A particle in a polyomino of 15 squares with three partitions

· A B C D
· E F G H
I J K L ·
M N O · ·

A to O are unit squares. Walls of zero thickness stand between B and F, between G and H and between N and O. Bound the lowest eigenvalue λ of the continuum −∇² in the lettered region, with ψ = 0 on its walls. Is the five-point finite-difference eigenvalue a bound here?

Bounds are rounded outwards (lower ones down, upper ones up). Gaps and percentages come from the printed bounds.

Enlarging the region lowers λ, so the enclosing 5×4 box gives λ ≥ π²(1/25 + 1/16) ≥ 1.011. Rounding it into a disc of the same area 15 also lowers it (Faber–Krahn), so λ ≥ 2.4048²π/15 ≥ 1.211. Along a wall-to-wall chord of length ℓ, the kinetic energy is at least π²/ℓ² per unit probability. Summed over the axis-parallel chords through a point, 1/ℓ² is 1/16 + 1/16 = 1/8 in A and J; 1/16 + 1/9 = 25/144 in C, E, K and L; 1/9 + 1/9 = 2/9 in F and G; 1/16 + 1/4 = 5/16 in D, I and N; 1/4 + 1/4 = 1/2 in M; 1/16 + 1 = 17/16 in B; and no less in H and O. So λ ≥ π²/8 ≥ 1.233.

The inscribed 3×2 rectangle EFGJKL gives λ ≤ 13π²/36 ≤ 3.565. A better trial state mixes the normalized ground states of four rectangles, each extended by zero: u₁ on EFGJKL (3×2, level 3.565), u₂ on IJMN (2×2, level 4.935), u₃ on AEJN (1×4, level 10.49) and u₄ on FKO (1×3, level 10.97). Where they overlap, (∫uᵢuⱼ, ∫∇uᵢ·∇uⱼ) is (0.0593, −0.353) for u₁u₂; (0.303, 0.521) for u₁u₃; (0.580, 1.28) for u₁u₄; (0.360, 1.12) for u₂u₃. These are rounded to the safe side, and ψ = 10u₁ + 3u₂ + u₃ + u₄ has ∫ψ² ≥ 134.378 and ∫|∇ψ|² ≤ 443.935, so λ ≤ 3.304.

Hersch's method gives each shared edge its own number p, and adds p∫ψ² over that edge to the energy on one side and −p∫ψ² on the other, which changes nothing in total. Each square then separates into intervals with these Robin coefficients at their ends (∞ at walls), and λ is at least the lowest square's level. The table gives each interval's two coefficients and its ground state, with rounded constants and coordinates measured within the square, and adds up the exact levels, each rounded down.

square | x ends: ground state | y ends: ground state | level ≥
A | (∞, 2.4): sin(2.36x) | (−1.8, ∞): sinh(1.68(1−y)) | 5.587 − 2.819 = 2.768
B | (−2.4, −2.4): cosh(2.73x − 1.4) | (∞, ∞): sin(πy) | −7.473 + 9.869 = 2.396
C | (2.4, 1.9): cos(1.76x − 0.94) | (−1.2, ∞): sinh(0.790(1−y)) | 3.101 − 0.625 = 2.476
D | (−1.9, ∞): sinh(1.80(1−x)) | (2.7, ∞): sin(2.41(1−y)) | −3.236 + 5.819 = 2.583
E | (∞, 0.1): sin(1.63x) | (−0.7, 1.8): sinh(0.343(1−y) + 0.19) | 2.663 − 0.118 = 2.545
F | (−0.1, 0.3): cos(0.399x + 0.25) | (−0.1, ∞): sin(1.50(1−y)) | 0.159 + 2.263 = 2.422
G | (−0.3, ∞): sin(1.35(1−x)) | (−0.2, 1.2): sin(0.751(1−y) + 0.56) | 1.829 + 0.564 = 2.393
H | (∞, ∞): sin(πx) | (∞, −2.7): sinh(2.67y) | 9.869 − 7.153 = 2.716
I | (∞, −1.3): sinh(0.978x) | (0.5, ∞): sin(1.84(1−y)) | −0.956 + 3.373 = 2.417
J | (1.3, −0.1): cos(0.868x − 0.98) | (1.3, 0.7): cos(1.29y − 0.79) | 0.752 + 1.658 = 2.410
K | (0.1, 1.1): cos(0.958x − 0.10) | (2.7, 0.1): sin(1.23y + 0.43) | 0.918 + 1.502 = 2.420
L | (−1.1, ∞): sinh(0.553(1−x)) | (∞, 0.2): sin(1.69y) | −0.307 + 2.851 = 2.544
M | (∞, −0.6): sin(1.05x) | (∞, −0.5): sin(1.17y) | 1.108 + 1.358 = 2.466
N | (0.6, ∞): sin(1.88(1−x)) | (∞, −1.3): sinh(0.978y) | 3.533 − 0.956 = 2.577
O | (∞, ∞): sin(πx) | (∞, −2.7): sinh(2.67y) | 9.869 − 7.153 = 2.716

Hence λ ≥ 2.393, set by G. Subdividing tightens this. Each row below uses the optimal p on its grid for the lower bound, and Rayleigh–Ritz with piecewise biquadratic functions for the upper one. Graded parts grow as 1:3:5:… from both ends.

parts per side | numbers p | functions | lower | upper | gap/upper | time
1 | 18 | 36 | 2.450 | 2.925 | 16% | 10 ms
2 equal | 96 | 192 | 2.573 | 2.864 | 10% | 20 ms
4 equal | 432 | 864 | 2.678 | 2.833 | 5.5% | 50 ms
8 equal | 1824 | 3648 | 2.739 | 2.818 | 2.8% | 0.2 s
8 graded | 1824 | 3648 | 2.771 | 2.807 | 1.3% | 0.2 s
16 graded | 7488 | 14976 | 2.793 | 2.804 | 0.39% | 0.9 s

The certificate's 2.393 closes 74% of the gap between the chords' 1.233 and the upper bound 2.804.

On a box, the five-point Laplacian always underestimates λ. On this region it gives, in floating point:

spacing | inner points | eigenvalue | verdict
1/2 | 36 | 3.069 | too high
1/3 | 99 | 3.003 | too high
1/4 | 192 | 2.958 | too high
1/6 | 468 | 2.909 | too high
1/8 | 864 | 2.883 | too high
1/12 | 2016 | 2.856 | too high
1/16 | 3648 | 2.842 | too high
1/24 | 8352 | 2.829 | too high

So it is not a lower bound here.